³⁰Si in the d5/2–s1/2–d3/2 shell model with pairing and quadrupole forces, spin 0

³⁰Si is modelled as six protons and eight neutrons outside an inert ¹⁶O core, in the finite basis of the orbits 0d5/2, 1s1/2 and 0d3/2 at ε = 0, 0.9 and 5.1 MeV. They interact only through isovector pairing of time-reversed states, with G = 0.5 MeV (so that a J = 0 pair in one orbit gains (j + ½)G), and the force −0.2 MeV·(r₁r₂/b²)² P₂(cos θ₁₂) between distinct nucleons, for oscillator orbitals of length b. Bound E, the lowest of the 1,968 levels with spin I = 0.

Bounds are rounded outwards (lower ones down, upper ones up). Gaps come from the printed numbers, and each set of other percentages is rounded to sum to 100%, counting any unlisted rest.

Diagonal elements of the interaction V, in MeV:
d5/2–d5/2, J = 0…5: −2.06, −0.37, −0.06, 0.23, 0.28, −0.20
d5/2–s1/2, J = 2, 3: 0.08, −0.40 (T = 0) and −0.08, 0.40 (T = 1)
d5/2–d3/2, J = 1…4: −0.43, 0.15, 0.22, −0.20 (T = 0) and −0.35, −0.04, 0.40, −0.08 (T = 1)
s1/2–s1/2, J = 0, 1: −0.50, 0
s1/2–d3/2, J = 1, 2: −0.40, −0.08 (T = 0) and 0.40, 0.08 (T = 1)
d3/2–d3/2, J = 0…3: −1.49, −0.10, 0.29, −0.10
Between J = 0 pairs in d5/2, s1/2, d3/2, V ≈ [−2.06, −1.56, −1.40; −1.56, −0.50, −1.27; −1.40, −1.27, −1.49].

Average over all determinants of protons (d5/2)⁶, neutrons (d5/2)⁶ (s1/2)². Pair counts times means of the unrounded V, isospin 0 then 1, are 21·(−0.080) + 45·0.012 for d5/2–d5/2, 6·(−0.200) + 18·0.200 for d5/2–s1/2 and 1·(−0.500) for s1/2–s1/2. With Σε = 1.8, this centroid, taken without regard to spin, is 2.56.

H is the sum over 91 pairs of V + (ε₁ + ε₂)/13, whose lowest eigenvalues, with their (J, T), are at least −4.027 (0, 1), −1.089 (1, 0), −0.834 (3, 0) and −0.724 (2, 1). So E ≥ 91·(−4.027) ≥ −366.46. By Yang's bound one pair state holds at most 14·12/(2·24) = 7/2 pairs, so filling the multiplets gives E ≥ (21/2)·(−4.027) + (21/2)·(−1.089) + (49/2)·(−0.834) + (91/2)·(−0.724) ≥ −107.10.

Minimizing ⟨H⟩ over two-body density matrices that obey necessary conditions gives a lower bound. Coupled to good angular momentum, the matrix has 63 entries, with ⟨I²⟩ = 0 and ⟨T²⟩ ≥ 2. D, Q and G require ⟨O†O⟩ ≥ 0 for O = aa, a†a† and a†a, and T1 and T2 require ⟨O†O + OO†⟩ ≥ 0 for a†a†a† and a†a†a, in blocks labelled by the rank and isospin of O. Where a row's optimum clearly violates a block not yet imposed, one is named. The last row gives up isospin averaging, to fix exactly Z = 6 valence protons.
conditions | blocks, largest size | E ≥ | gap | violated eigenvalue | time
D | 10, 5 | −224.54 | 6370% | G(1, 0): −15 | 30 ms
DQ | 20, 5 | −96.91 | 2734% | G(1, 0): −4.0 | 50 ms
DG | 22, 8 | −7.03 | 173% | Q(3, 0): −0.21 | 70 ms
DQG | 32, 8 | −4.78 | 109% | T2(3/2, 1/2): −0.16 | 80 ms
+T1 | 45, 22 | −3.77 | 80% | T2(5/2, 1/2): −0.069 | 0.2 s
+T2 | 60, 66 | −1.63 | 19% | – | 1 s
+sharp Z | 64, 130 | −1.35 | 11% | – | 19 s
From above, diagonalization (51,630 states, 7 s) gives −0.95. So −1.35 ≤ E ≤ −0.95 MeV, with the lower bound from the +sharp Z row, whose own certificate isn't printed. Gaps to that upper bound are shares of 3.51 MeV, the trial state's gain below the centroid.

In the trial state, the DQG certificate's squares make up its gap of 3.83 MeV (G 63%, Q 36%, D 1%). Of its 12 G blocks, these matter most. Listed, from unrounded values, are the lowest eigenvalue at the DQ optimum, the MeV lost if the block is dropped, its squares' value in the trial state, and the main transitions in its leading square (where that is well determined).
block | eigenvalue | loss | value | transitions
(1, 0) | −4.00 | 5.2 | 0.18 | –
(3, 0) | −3.61 | 2.6 | 0.50 | 27% d3/2→d3/2, 25% s1/2→d5/2, 19% d5/2→s1/2
(2, 0) | −3.80 | 2.2 | 0.60 | 49% d3/2→d5/2, 19% d3/2→s1/2, 11% s1/2→d3/2
(1, 1) | −1.61 | 1.2 | 0.43 | 55% d3/2→d5/2, 18% s1/2→s1/2, 13% d5/2→d5/2
(4, 0) | −1.51 | 0.96 | 0.14 | 92% d3/2→d5/2, 6% d5/2→d3/2
(2, 1) | −0.95 | 0.57 | 0.46 | 42% d3/2→s1/2, 30% s1/2→d5/2, 17% d3/2→d5/2
(5, 0) | −0.54 | 0.41 | 0.07 | 100% d5/2→d5/2

The orbits' occupations (uncertified), and the number of pairs in the fullest J = 0 isotriplet:
optimum | d5/2 | s1/2 | d3/2 | pairs
DQ | 7.65 | 2.00 | 4.35 | 30.99
DQG | 8.84 | 2.64 | 2.52 | 4.09
+T1 | 9.47 | 2.69 | 1.83 | 3.98
+T2 | 10.25 | 2.77 | 0.97 | 3.36
diagonalization | 10.58 | 2.73 | 0.69 | 3.35

With ⟨H⟩ ≤ −0.95 added, the last rung proves that the lowest state has, on average, 9.59 to 11.13 nucleons in d5/2, 2.05 to 3.33 in s1/2 and 0.36 to 1.62 in d3/2. So d5/2 holds at least 0.87 fewer than the 12 of simple filling.